The vertical singlet–triplet gap of 2-cyanonaphthalene, by partitioning

2-Cyanonaphthalene, C₁₁H₇N, has the SMILES N#Cc1ccc2ccccc2c1, whose order numbers its heavy atoms. It is held planar, with these (y, z) in Å: N1 (−0.68, 4.76), C2 (−0.39, 3.64), C3 (−0.02, 2.25), C4 (1.36, 1.89), C5 (1.72, 0.56), C6 (0.74, −0.47), C7 (1.08, −1.85), C8 (0.10, −2.81), C9 (−1.27, −2.45), C10 (−1.64, −1.13), C11 (−0.65, −0.10), C12 (−1.00, 1.27). Hydrogens lie on the outer bisectors, with C–H = 1.09 Å. Ĥ is the Coulomb Hamiltonian of 8 of its 12 valence π electrons (72 electrons in all are frozen) in 8 orbitals: π₃² π₄² π₅² π₆² of Hartree–Fock (RHF) in 6-31G, and the lowest 4 of the 6 virtual π combinations closest to the STO-3G space. Its rounded integrals define a finite-basis problem, not the continuum one. Energies are in mEh, with totals counted from E(RHF) = −474.908 Eh. The Fock levels are π₃ −449 (19% on N1), π₄ −405, π₅ −338, π₆ −308 (18% each on C10 and C7), π₇ 131 (22% on C12), π₈ 171 (26% on C4), π₉ 261 and π₁₀ 304 (20% on C5). Percentages are uncertified weights of orbitals on atoms and, below, of vectors in excitations i → a of the RHF determinant (only the largest are listed). The active orbitals are then relaxed to minimize the mean energy of the two states below (CASSCF), and keep their names.

Bound G = E(triplet) − E(singlet) between the lowest states of each spin in these orbitals (labels in Cs), from growing sets of perturbatively selected configurations. Bounds are rounded outwards. Widths are taken from the printed bounds; other table entries, intermediate steps and diagnostics use unrounded values.

As an exception, the bounds on G come from the printed bounds on the two energies. The Ritz bound U is rounded up.

Each set starts from the heaviest configuration in its spin's lowest state, as found by an untimed diagonalization. The kept configurations give a Ritz bound U, with residual r. Replacing Ĥ's block among the others by anything smaller gives a lower bound, as a small Schur complement. Two choices are a flat floor q, and a scaled diagonal U + κ(D − U), with D each configuration's mean energy. The best q and κ are found from that whole block, and proved by Cholesky factorizations. For small r, the scaled bound is usually about U − e₂/κ, where e₂ = Σr²/(D − U) is the second-order correction.

The singlet (1764 ¹A′ states) starts from RHF's occupations. Its largest second-order terms are 10.4 (π₅ π₆ → π₇ π₈), 6.32 (π₄ π₆ → π₇ π₉) and 4.78 (π₆² → π₇²). With a residual norm of 215.53 and q = 119, the flat bound is 60.03 − √(58.97² + 215.53²) ≈ −163.5.
kept | ms | U | ‖r‖ | q | flat bound | e₂ | κ | scaled bound | state that limits κ
1 | 2300 | 1.1 | 216 | 119 | −163.5 | 70.9 | 0.30 | −136.4 | 26% π₅ → π₇
6 | 1900 | −19.8 | 193 | 119 | −158.8 | 49.4 | 0.33 | −126.5 | 27% π₅ → π₇
28 | 1600 | −50.5 | 132 | 122 | −132.7 | 19.5 | 0.38 | −99.0 | 26% π₅ → π₇
111 | 1500 | −67.7 | 80.2 | 159 | −103.7 | 5.27 | 0.49 | −79.8 | 26% π₅ → π₇
312 | 1900 | −72.2 | 44.5 | 253 | −80.1 | 1.44 | 0.60 | −74.9 | 3.0% π₅ → π₈
795 | 3000 | −73.64 | 18.4 | 358 | −74.57 | 0.216 | 0.69 | −73.98 | 5.6% π₃ π₄ π₆ → π₇² π₈
With 312 kept, the scaled bound is 1.0 under the uncertified −73.877, and the flat one 6.2. Plain U − e₂ is no bound: with 1 kept it gives −69.8, above that −73.877.

The triplet (2352 ³A′ states) starts from π₆ → π₇. Left outside is a state that is 48% π₆ → π₈, too low for a useful κ. With a residual norm of 211.54 and q = 99, the flat bound is 125.52 − √(26.52² + 211.54²) ≈ −87.7.
kept | ms | U | ‖r‖ | q | flat bound | e₂ | κ | scaled bound | state that limits κ
1 | 2600 | 152.1 | 212 | 99 | −87.7 | – | – | – | 48% π₆ → π₈
9 | 4800 | 123.6 | 204 | 155 | −70.2 | 70.3 | 0.12 | −50.5 | 25% π₄ → π₈
33 | 6100 | 94.7 | 168 | 162 | −58.8 | 37.6 | 0.22 | −18.6 | 21% π₆ → π₁₀
138 | 3300 | 65.8 | 108 | 210 | −9.1 | 12.7 | 0.38 | 30.4 | 30% π₃ → π₇
399 | 4400 | 55.1 | 69.3 | 276 | 27.3 | 4.27 | 0.54 | 46.2 | 26% π₃ → π₇
1058 | 6900 | 50.8 | 30.4 | 546 | 48.6 | 0.659 | 0.65 | 49.6 | 4.0% π₃ π₄ π₅ π₆ → π₇² π₈²
With 399 kept, the scaled bound is 3.8 under the uncertified 49.992, and the flat one 23. Plain U − e₂ is no bound: with 9 kept it gives 53.3, above that 49.992. Ignoring the signs outside the kept 399, as Gershgorin's discs do, would cut κ from 0.54 to −1.19.

Row by row, with the better lower bound, G lies in [−88.8, 288.5], [−30.7, 250.1], [31.9, 193.7], [98.1, 145.6], [118.4, 130.0] and [123.24, 124.78]. The last is [3.353, 3.396] eV, with a width of 1.2% of the uncertified |G| = 123.9 mEh. In this space the singlet is lower, as row 3 is the first to show.